Charge transfer with five strictly correlated electrons on 9 sites of a square lattice

A finite lattice model has five electrons, at most one per site. The sites are A (0,0), B (1,0), C (0,1), D (1,1), E (2,1), F (0,2), G (1,2), H (2,2), J (0,3):

  A B
  C D E
  F G H
  J

The Coulomb pair energy 100/r is rounded to w = 100, 71, 50, 45, 35, 33, 32 at squared distances r² = 1, 2, 4, 5, 8, 9, 10. For 0 ≤ x ≤ 0.6 the mean occupations are ρ = A 0.5, B 1 − x, C 0.6, D 0.6, E 0.4, F 0.9 − x, G 0.4 + x, H 0.2 + x, J 0.4. A plan is a mixture of configurations (lists of occupied sites) with these means, and V(x) is the least mean repulsion of any plan.

The pair energies are
    B   C   D   E   F   G   H   J
A 100 100  71  45  50  45  35  33
B      71 100  71  45  50  45  32
C         100  50 100  71  45  50
D             100  71 100  71  45
E                  45  71 100  35
F                     100  50 100
G                         100  71
H                              45

Lower bounds. For a potential u on the sites, let c be the least of repulsion minus summed u over the 126 configurations. Averaging over a plan gives V(x) ≥ c + Σ u_i ρ_i(x), a line of slope u_G + u_H − u_B − u_F. Each u below is optimal at the stated x, and a configuration that attains c is in brackets.
1. At x = 0, u = (97, 110, 157, 164, 46, 111, 94, 0, 9) has c = 677 − 521 = 156 (ABCEF) and Σuρ = 510.6 − 127x, so V ≥ 666.6 − 127x.
2. At x = 0.6, u = (40, 55, 122, 173, 94, 77, 151, 102, 0) has c = 738 − 588 = 150 (ACDGH) and Σuρ = 439.7 + 121x, so V ≥ 589.7 + 121x.
3. Lines 1 and 2 cross at x ≈ 0.31, where u = (87, 92, 147, 168, 50, 102, 147, 53, 0) has c = 662 − 526 = 136 (ABCGH) and Σuρ = 505.7 + 6x, so V ≥ 641.7 + 6x.
4. Lines 1 and 3 cross at x ≈ 0.19, where u = (71, 76, 131, 142, 24, 111, 94, 0, 9) has c = 732 − 494 = 238 (ABDFG) and Σuρ = 426 − 93x, so V ≥ 664 − 93x.
5. Lines 2 and 3 cross at x ≈ 0.45, where u = (79, 94, 139, 173, 94, 94, 149, 102, 0) has c = 638 − 542 = 96 (ABDFH) and Σuρ = 522.9 + 63x, so V ≥ 618.9 + 63x.
6. Lines 1 and 4 cross at x ≈ 0.08, where u = (89, 94, 149, 156, 38, 111, 94, 0, 9) has c = 623 − 435 = 188 (ABCGJ) and Σuρ = 477.8 − 111x, so V ≥ 665.8 − 111x.
7. Lines 3 and 4 cross at x ≈ 0.23, where u = (62, 67, 122, 143, 25, 102, 122, 28, 0) has c = 732 − 496 = 236 (ABDFG) and Σuρ = 413.2 − 19x, so V ≥ 649.2 − 19x.
8. Lines 2 and 5 cross at x ≈ 0.50, where u = (42, 57, 122, 173, 94, 77, 149, 102, 0) has c = 738 − 588 = 150 (ACDGH) and Σuρ = 441.9 + 117x, so V ≥ 591.9 + 117x.

Upper bounds. At both ends, and wherever the highest line changes, a plan attains it:
x = 0: 0.3 ABDFJ + 0.2 BCDFH + 0.2 BCEFG + 0.1 ABCEF + 0.1 ABDFG + 0.1 BCEGJ costs 0.3·647 + 0.2·698 + 0.2·674 + 0.1·677 + 0.1·732 + 0.1·572 = 666.6.
Lines 1 and 6, x = 0.8/16 = 0.05: 0.3 BCEFG + 0.25 ABDFJ + 0.15 BCDFH + 0.1 ABDFH + 0.05 ABCGJ + 0.05 ABDFG + 0.05 ACDEJ + 0.05 BCEGJ costs 0.3·674 + 0.25·647 + 0.15·698 + 0.1·638 + 0.05·623 + 0.05·732 + 0.05·629 + 0.05·572 = 660.25.
Lines 6 and 4, x = 1.8/18 = 0.1: 0.2 ABDFJ + 0.2 BCEFG + 0.2 BCEGJ + 0.1 ABDFG + 0.1 ABDFH + 0.1 ACDFH + 0.1 BCDFH costs 0.2·647 + 0.2·674 + 0.2·572 + 0.1·732 + 0.1·638 + 0.1·693 + 0.1·698 = 654.7.
Lines 4 and 7, x = 14.8/74 = 0.2: 0.3 BCEGJ + 0.2 ABDFG + 0.1 ABDFH + 0.1 ACDFH + 0.1 ADFHJ + 0.1 BCDFH + 0.1 BCEFG costs 0.3·572 + 0.2·732 + 0.1·638 + 0.1·693 + 0.1·571 + 0.1·698 + 0.1·674 = 645.4.
Lines 7 and 3, x = 7.5/25 = 0.3: 0.4 BCEGJ + 0.2 ADFGH + 0.1 ABDFG + 0.1 ABDFH + 0.1 ACDFH + 0.1 BCDFH costs 0.4·572 + 0.2·693 + 0.1·732 + 0.1·638 + 0.1·693 + 0.1·698 = 643.5.
Lines 3 and 5, x = 22.8/57 = 0.4: 0.4 BCEGJ + 0.3 ADFGH + 0.1 ABDFH + 0.1 ACDGH + 0.1 BCDFH costs 0.4·572 + 0.3·693 + 0.1·638 + 0.1·738 + 0.1·698 = 644.1.
Lines 5 and 8, x = 27/54 = 0.5: 0.4 ADFGH + 0.3 BCEGJ + 0.1 ACDGH + 0.1 BCDHJ + 0.1 BCEGH costs 0.4·693 + 0.3·572 + 0.1·738 + 0.1·604 + 0.1·674 = 650.4.
Lines 8 and 2, x = 2.2/4 = 0.55: 0.35 ADFGH + 0.25 BCEGJ + 0.1 ACDGH + 0.1 BCEGH + 0.05 ADGHJ + 0.05 BCDGH + 0.05 BCGHJ + 0.05 CDEHJ costs 0.35·693 + 0.25·572 + 0.1·738 + 0.1·674 + 0.05·616 + 0.05·753 + 0.05·580 + 0.05·641 = 656.25.
x = 0.6: 0.3 ADFGH + 0.2 BCEGH + 0.2 BCEGJ + 0.1 ACDGH + 0.1 ADGHJ + 0.1 CDGHJ costs 0.3·693 + 0.2·674 + 0.2·572 + 0.1·738 + 0.1·616 + 0.1·698 = 662.3.
Mixing neighbouring plans attains it in between, so V is exact throughout. Its greatest sag below its end-to-end chord is 20.95, and relative to that the largest gap was 78% with 2 lines, 18% with 3, 14% with 4, 8.9% with 5 or 6 and 0.89% with 7.

At a kink two potentials are optimal, so their difference stops a combination of counts n from fluctuating:
x | slope | in every optimal plan
0.05 | −127 → −111 | n(FGHJ) − n(B) = 1
0.1 | −111 → −93 | 9n(ABC) + 7n(DE) = 25
0.2 | −93 → −19 | 37n(GH) + 10n(DE) = 47
0.3 | −19 → 6 | n(FJ) = 1
0.4 | 6 → 63 | 57n(H) + 52n(E) + 13n(D) + 10n(BG) + 8n(J) = 80, and also n(EH) = 1
0.5 | 63 → 117 | 37n(AB) + 17n(CF) = 54
0.55 | 117 → 121 | n(G) − n(AB) = 0
For any bias b between −93 and −19, V(x) − bx is least at x = 0.2.